The saturation field of the spin-(1, ½) XXZ two-leg ladder with single-ion anisotropy

Each cell n ∈ ℤ has spins aₙ and bₙ of lengths 1 and ½ (ħ = 1), and

H = H₀ − h Sᶻ_total, with H₀ = Σₙ [−(aˣₙaˣₙ₊₁ + aʸₙaʸₙ₊₁) − (bˣₙbˣₙ₊₁ + bʸₙbʸₙ₊₁) − 3 (aᶻₙaᶻₙ₊₁ + bᶻₙbᶻₙ₊₁) + 1.5 (aˣₙbˣₙ + aʸₙbʸₙ) + 4.5 aᶻₙbᶻₙ + (aᶻₙ)²].

Bracket h_sat, the least h at which the polarized state is a ground state.

Bounds and percentage ranges are rounded outwards (lower ends down, upper ends up), but values after ≈ are rounded to the nearest. Excesses come from the printed numbers.

The polarized state has ⟨H₀⟩ = −3 × 1 − 3 × 1/4 + 4.5 × 1/2 + 1 = −0.5 per cell. A magnon (one spin lowered by a step) of momentum k costs an eigenvalue of h + T, where the Hermitian matrix T has

T_aa = 2.75 − 2 cos k, T_bb = −1.5 − cos k, T_ab = 0.75√2.

With u = cos k, det(h + T) = h² − 3uh + 1.25h + 2u² + 0.25u − 5.25. This is h² − 1.75h − 3 at k = 0 and h² + 4.25h − 3.5 at k = π. Over all k, the largest root in h occurs at k = 0. Below it a magnon lowers the energy, so h_sat ≥ h₁ = (7 + √241)/8 ≈ 2.81552.

For each spin let ν = s − Sᶻ and β = S⁺/√(2s). Then, summing the quadratic form over sites, H = const + β†(h + T)β + V, with

V = Σₙ [−3 [ν(aₙ)ν(aₙ₊₁) + ν(bₙ)ν(bₙ₊₁)] + 4.5 ν(aₙ)ν(bₙ) + (h + 4.75) ν(aₙ)(ν(aₙ) − 1)/2].

Magnons attract through ν(aₙ)ν(aₙ₊₁) and ν(bₙ)ν(bₙ₊₁), so h₁ might not suffice.

N magnons that change H₀ by E prove h_sat ≥ −E/N. A site named twice is lowered twice. On Bloch sums of the magnon pairs a₁b₂, b₁a₂, b₁b₂ and b₁b₃ with momentum 0, H₀ changes by [[1.25, 0, 0.75√2, 0], [0, 1.25, 0.75√2, 0], [0.75√2, 0.75√2, −6, −1], [0, 0, −1, −3]], with lowest level at most −6.5680, so h_sat ≥ 3.2840, above h₁. Each row below limits the span from the first magnon to the last, in sites ordered a₁, b₁, a₂, …, which cramps the larger N.

N | greatest span | states | momentum | mean span | h_sat ≥ | above h₁?
2 | 48 | 97 | 0 | 2.3 | 3.35202 | yes
3 | 24 | 600 | 0 | 4.2 | 3.71922 | yes
4 | 12 | 644 | 0 | 6.2 | 3.93502 | yes
5 | 8 | 404 | 0 | 8.0 | 3.99917 | yes
6 | 6 | 144 | 0 | 5.7 | 0.92445 | no

The five magnons favour b₁b₂b₃b₄b₅ (94%), b₁b₂b₃b₄a₅ (2.1%) and b₁b₂b₃a₄b₅ (1.1%), with the rest spread over other configurations. A matrix-product state of bond dimension 16 has ⟨H₀⟩ ≤ −5.112930 and ⟨Sᶻ⟩ ≥ 0.499999 per cell, which gives h_sat ≥ (−0.5 + 5.112930)/(1.5 − 0.499999) ≥ 4.61292.

From above, H is the sum of the translates of

K = −(aˣ₁aˣ₂ + aʸ₁aʸ₂) − (bˣ₁bˣ₂ + bʸ₁bʸ₂) − 3 (aᶻ₁aᶻ₂ + bᶻ₁bᶻ₂) + (3/4) (aˣ₁bˣ₁ + aʸ₁bʸ₁ + aˣ₂bˣ₂ + aʸ₂bʸ₂) + (9/4) (aᶻ₁bᶻ₁ + aᶻ₂bᶻ₂) + (1/2) [(aᶻ₁)² + (aᶻ₂)²] − h[(1/2) (aᶻ₁ + aᶻ₂ + bᶻ₁ + bᶻ₂)],

whose polarized state lies below all its states with 1, 2, 3 and 4 magnons beyond h ≈ 2.816, 4.61724, 1.520 and 2.309 respectively (no larger number needs more than the highest of these), so h_sat ≤ 4.6173. Longer runs of sites, and added terms that cancel between translates, give these upper bounds:

best cluster tried of each length | equal shares | best terms added | excess over 4.61292 | time
a₁…b₂ | 4.6173 | 4.6173 | 0.095% | 0.04 s
b₁…b₃ | 5.834 | 4.61333 | 0.0089% | 0.09 s
a₁…b₃ | 4.623 | 4.61332 | 0.0087% | 0.2 s
b₁…b₄ | 5.517 | 4.61298 | 0.0013% | 0.4 s

So 4.61292 ≤ h_sat ≤ 4.61298, which exceeds h₁ by 63.8 to 63.9%. The lower bound comes from the matrix-product state, and the upper from the row b₁…b₄, by separate certificates that are not printed.

With coupling g on (aᶻₙ)², and 2, 3 and 4 magnons kept within spans of only 32, 16 and 10 sites, which can understate or hide their binding:

g | h₁ | reached at | from 2 to 4 magnons | best upper bound on b₁…b₄
0.25 | (2 + √82)/4 ≈ 2.7638 | k = 0 | 3.9217 (N = 4) | 4.6049
0.5 | (5 + 3√33)/8 ≈ 2.7792 | k = 0 | 3.9256 (N = 4) | 4.6075
1.5 | (9 + √193)/8 ≈ 2.8616 | k = 0 | 3.9444 (N = 4) | 4.6192
2 | (11 + 3√17)/8 ≈ 2.9212 | k = 0 | 3.9561 (N = 4) | 4.6262
3 | (15 + √97)/8 ≈ 3.1061 | k = 0 | 3.9870 (N = 4) | 4.6431